Model of an ion on its first red and second blue sidebands: bounds on ⟨σz⟩

A doublet (σz = ±1, σ₊ = σ₋† = |↑⟩⟨↓|) couples to an untruncated oscillator a. In units of a's quantum,
H = a†a + 1.5σz + 0.4(aσ₊ + a†σ₋) + 0.1(a†²σ₊ + a²σ₋).
Enclose ⟨σz⟩ in the lowest of the states that H connects to |0,↓⟩ (no quanta).

Bounds, which may include a small safety margin, are rounded outwards (lower ones down, upper ones up), and pivots are rounded down. Widths come from the printed numbers.

aσ₊ annihilates |0,↓⟩, and a†²σ₊ and a†σ₋ alternately generate |0,↓⟩, |2,↑⟩, |3,↓⟩, |5,↑⟩, |6,↓⟩, …. In this chain d(n) = ⟨n|H|n⟩ and β(n) = ⟨n−1|H|n⟩², counting sites from 0.
|3j,↓⟩: d(2j) = 3j − 1.5, β(2j) = 0.16(3j).
|3j+2,↑⟩: d(2j+1) = (3j+2) + 1.5 = 3j + 3.5, β(2j+1) = 0.01(3j+2)(3j+1).
Thus d = −1.5, 3.5, 1.5, 6.5, 4.5, 9.5, 7.5, 12.5, … and β = 0, 0.02, 0.48, 0.2, 0.96, 0.56, 1.44, 1.1, ….

The lowest state is a trial state for H + εσz, whose lowest level therefore obeys E(ε) ≤ E(0) + ε⟨σz⟩. So E(0) is needed from above, and E(±ε) from below. The state ψ = (100, −3, 1) has Σψ² = 10010 and Σdψ² = −15000 + 31.5 + 1.5 = −14967, and the links subtract 2(300√0.02 + 3√0.48) ≥ 89, so ⟨H⟩ ≤ (−14967 − 89)/10010 ≤ −1.504. Its own value of σz, (−10000 + 9 − 1)/10010 ≈ −0.998, is no bound.

For ε = 0.05, d(2j) = 3j − 1.55 and d(2j+1) = 3j + 3.55. For any weight q > 0, a link can lower the energy by at most qψ(n)² + (β/q)ψ(n−1)², by a completed square. So H ≥ diag R, with R(n) = d(n) − q(n) − β(n+1)/q(n+1) and q(0) = 0. The weights q(2j) = 0.8(3j) and q(2j+1) = 0.8(3j+2) give
R(2j) = 3j − 1.55 − 0.8(3j) − 0.0125(3j+1) = 0.5625j − 1.5625,
R(2j+1) = 3j + 3.55 − 0.8(3j+2) − 0.2 = 0.6j + 1.75.
Beyond site 3, R(n) ≥ R(4) = −0.4375 ≥ x = −1.5542, so there the pivots of H − x, eliminated inwards by p(n) = d(n) − x − β(n+1)/p(n+1), are at least q(n). From q(4) = 4.8, rounding down:
p(3): 8.1042 − 0.96/4.8 → 7.9042
p(2): 3.0042 − 0.2/7.9042 → 2.9788
p(1): 5.1042 − 0.48/2.9788 → 4.943
p(0): 0.0042 − 0.02/4.943 → 0.0001
All are positive, so E(0.05) ≥ −1.5542.

For ε = −0.05, d(2j) = 3j − 1.45 and d(2j+1) = 3j + 3.45. The same q gives R(2j) = 0.5625j − 1.4625 and R(2j+1) = 0.6j + 1.65. Beyond site 3, R(n) ≥ R(4) = −0.3375 ≥ x = −1.4544, and from q(4) = 4.8:
p(3): 7.9044 − 0.96/4.8 → 7.7044
p(2): 3.0044 − 0.2/7.7044 → 2.9784
p(1): 4.9044 − 0.48/2.9784 → 4.7432
p(0): 0.0044 − 0.02/4.7432 → 0.0001
So E(−0.05) ≥ −1.4544.

Hence ⟨σz⟩ ≥ (−1.5542 + 1.504)/0.05 = −1.004 (which is trivial) and ⟨σz⟩ ≤ (−1.504 + 1.4544)/0.05 = −0.992. With more digits in the energies:
last site kept | ε | lower | upper | width/range of σz
1 | ±0.1 | −1.0001 | −0.9965 | 0.0018
1 | ±0.01 | −1.015 | −0.981 | 0.017
1 | ±0.001 | −1.17 | −0.83 | 0.17
3 | ±0.1 | −0.99837 | −0.99822 | 7.5e-5
3 | ±0.01 | −0.998306 | −0.998285 | 1.1e-5
3 | ±0.001 | −0.998327 | −0.998265 | 3.1e-5
5 | ±0.1 | −0.99837 | −0.99822 | 7.5e-5
5 | ±0.01 | −0.998303 | −0.998288 | 7.5e-6
5 | ±0.001 | −0.9982966 | −0.9982950 | 8.0e-7

The curvature −E″(0) ≈ 0.0014 adds about 0.0014|ε| to the width at small ε, while errors in the energies are divided by |ε|. From the row with last site 5 and ε = ±0.001, −0.9982966 ≤ ⟨σz⟩ ≤ −0.9982950.